Keeping one direction of a positive remainder for a Hulthén potential with exponential terms

(a) A particle in three dimensions has H = −∇² + V with V = −10/(e^r − 1) + 2e^(−r) (ħ²/2m = 1). E₀ is its lowest energy. Compare V with a solvable potential, then improve that bound by the Cauchy–Schwarz inequality.
(b) As in (a), with V = −10/(e^r − 1) + 10e^(−r).
(c) As in (a), with V = −10/(e^r − 1) + 16e^(−r).

Bounds are rounded outwards (lower ones down, upper ones up). Percentages come from the rounded numbers as printed.

(a) The ground state has no node, so work among s states. On u = rψ, with u(0) = 0, H acts as −u″ + Vu. Put z = 1 − e^(−r) ∈ (0, 1), so that z′ = 1 − z and V = −10/z + 12 − 2z.

With the Hulthén potential V₀ = −10/z, H₀ has levels eₙ = −(10 + (n + 1)²)²/(2n + 2)² while (n + 1)² < 10, and a continuum from −10. It has φ = z e^(−9r/2) at energy e₀ = −121/4 and a gap Δ = 18 above it. The remainder P = V − V₀ − 10 is nonnegative,
  V − V₀ − 10 = 2 − 2z = 2(1 − z) ≥ 0
and dropping it gives E₀ ≥ −121/4 + 10 = −81/4.

Keep instead P ≥ |Pφ⟩⟨Pφ|/⟨P⟩ and H₀ ≥ e₀ + Δ(1 − |φ⟩⟨φ|). Their sum exceeds e₀ by at least the lower eigenvalue δ of a 2 × 2 matrix on the span of φ and Pφ, with trace Δ + ⟨P²⟩/⟨P⟩ and determinant Δ⟨P⟩. Averaging over the normalized φ², ⟨zⁿ⁺¹⟩/⟨zⁿ⟩ = (n + 3)/(n + 12), so ⟨z⟩ = 1/4 and ⟨z²⟩ = 1/13. Then
  ⟨P⟩ = ⟨2 − 2z⟩ = 2 − 1/2 = 3/2
  ⟨P²⟩ = ⟨4 − 8z + 4z²⟩ = 4 − 2 + 4/13 = 30/13
  trace = 18 + (30/13)/(3/2) = 254/13 and determinant = 27
so E₀ ≥ −81/4 + δ = −81/4 + 127/13 − √((127/13)² − 27) > −18.75349. From above, φ itself gives E₀ ≤ −81/4 + 3/2 = −75/4 = −18.75.

Take u = (1 − z/4)φ with φ = z e^(−17r/4), so that u′/φ = 1/z − 23/4 + 25z/16. Averaging over the normalized φ², ⟨zⁿ⁺¹⟩/⟨zⁿ⟩ = 2(n + 3)/(2n + 23), so ⟨1/z²⟩ = 399/8, ⟨1/z⟩ = 21/4, ⟨z⟩ = 6/23, ⟨z²⟩ = 48/575 and ⟨z³⟩ = 32/1035. Then
  norm = ⟨1 − z/2 + z²/16⟩ = 1 − 3/23 + 3/575 = 503/575
  kinetic = ⟨1/z² − 23/(2z) + 579/16 − 575z/32 + 625z²/256⟩ = 399/8 − 483/8 + 579/16 − 75/16 + 75/368 = 7803/368
  potential = ⟨−10/z + 17 − 69z/8 + 7z²/4 − z³/8⟩ = −105/2 + 17 − 9/4 + 84/575 − 4/1035 = −33847/900
and E₀ ≤ (7803/368 − 33847/900)/(503/575) < −18.75205.

So −18.75349 ≤ E₀ ≤ −18.75205, a gap of 0.0077% of the binding energy. Numerically (uncertified) E₀ ≈ −18.752176. On the same scale the lower bounds −20.25000 and −18.75349 miss it by 8.0% and 0.0070%, and the upper bounds −18.75000 and −18.75205 by 0.012% and 0.00067%. The projection recovers 99.9% of what dropping P lost.

(b) Put z = 1 − e^(−r) ∈ (0, 1), so that z′ = 1 − z and V = −10/z + 20 − 10z.

With the Hulthén potential V₀ = −10/z, H₀ has levels eₙ = −(10 + (n + 1)²)²/(2n + 2)² while (n + 1)² < 10, and a continuum from −10. It has φ = z e^(−9r/2) at energy e₀ = −121/4 and a gap Δ = 18 above it. The remainder P = V − V₀ − 10 is nonnegative,
  V − V₀ − 10 = 10 − 10z = 10(1 − z) ≥ 0
and dropping it gives E₀ ≥ −121/4 + 10 = −81/4.

Averaging over the normalized φ², ⟨zⁿ⁺¹⟩/⟨zⁿ⟩ = (n + 3)/(n + 12), so ⟨z⟩ = 1/4 and ⟨z²⟩ = 1/13. Then
  ⟨P⟩ = ⟨10 − 10z⟩ = 10 − 5/2 = 15/2
  ⟨P²⟩ = ⟨100 − 200z + 100z²⟩ = 100 − 50 + 100/13 = 750/13
  trace = 18 + (750/13)/(15/2) = 334/13 and determinant = 135
so E₀ ≥ −81/4 + δ = −81/4 + 167/13 − √((167/13)² − 135) > −12.884. From above, φ itself gives E₀ ≤ −81/4 + 15/2 = −51/4 = −12.75.

Take u = (1 − z/3)φ with φ = z e^(−4r), so that u′/φ = 1/z − 17/3 + 2z. Averaging over the normalized φ², ⟨zⁿ⁺¹⟩/⟨zⁿ⟩ = (n + 3)/(n + 11), so ⟨1/z²⟩ = 45, ⟨1/z⟩ = 5, ⟨z⟩ = 3/11, ⟨z²⟩ = 1/11 and ⟨z³⟩ = 5/143. Then
  norm = ⟨1 − 2z/3 + z²/9⟩ = 1 − 2/11 + 1/99 = 82/99
  kinetic = ⟨1/z² − 34/(3z) + 325/9 − 68z/3 + 4z²⟩ = 45 − 170/3 + 325/9 − 68/11 + 4/11 = 1844/99
  potential = ⟨−10/z + 80/3 − 220z/9 + 80z²/9 − 10z³/9⟩ = −50 + 80/3 − 20/3 + 80/99 − 50/1287 = −380/13
and E₀ ≤ (1844/99 − 380/13)/(82/99) = −6824/533 < −12.803.

So −12.884 ≤ E₀ ≤ −12.803, a gap of 0.63% of the binding energy. Numerically (uncertified) E₀ ≈ −12.8089. On the same scale the lower bounds −20.250 and −12.884 miss it by 58% and 0.59%, and the upper bounds −12.750 and −12.803 by 0.46% and 0.046%. The projection recovers 99% of what dropping P lost.

(c) Put z = 1 − e^(−r) ∈ (0, 1), so that z′ = 1 − z and V = −10/z + 26 − 16z.

With the Hulthén potential V₀ = −10/z, H₀ has levels eₙ = −(10 + (n + 1)²)²/(2n + 2)² while (n + 1)² < 10, and a continuum from −10. It has φ = z e^(−9r/2) at energy e₀ = −121/4 and a gap Δ = 18 above it. The remainder P = V − V₀ − 10 is nonnegative,
  V − V₀ − 10 = 16 − 16z = 16(1 − z) ≥ 0
and dropping it gives E₀ ≥ −121/4 + 10 = −81/4.

Averaging over the normalized φ², ⟨zⁿ⁺¹⟩/⟨zⁿ⟩ = (n + 3)/(n + 12), so ⟨z⟩ = 1/4 and ⟨z²⟩ = 1/13. Then
  ⟨P⟩ = ⟨16 − 16z⟩ = 16 − 4 = 12
  ⟨P²⟩ = ⟨256 − 512z + 256z²⟩ = 256 − 128 + 256/13 = 1920/13
  trace = 18 + (1920/13)/12 = 394/13 and determinant = 216
so E₀ ≥ −81/4 + δ = −81/4 + 197/13 − √((197/13)² − 216) > −8.79. From above, φ itself gives E₀ ≤ −81/4 + 12 = −33/4 = −8.25.

The state u = z e^(−ar) has ⟨zⁿ⁺¹⟩/⟨zⁿ⟩ = (n + 3)/(2a + n + 3), and kinetic energy a(a + 1). So ⟨H⟩ = a(a + 1) − 10(a + 1) + 26 − 48/(2a + 3), which has a minimum near a = 4.12, and a = 4 gives E₀ ≤ 20 − 50 + 26 − 48/11 = −92/11 < −8.36.

So −8.79 ≤ E₀ ≤ −8.36, a gap of 5.1% of the binding energy. Numerically (uncertified) E₀ ≈ −8.412. On the same scale the lower bounds −20.25 and −8.79 miss it by 141% and 4.5%, and the upper bounds −8.25 and −8.36 by 1.9% and 0.62%. The projection recovers 97% of what dropping P lost.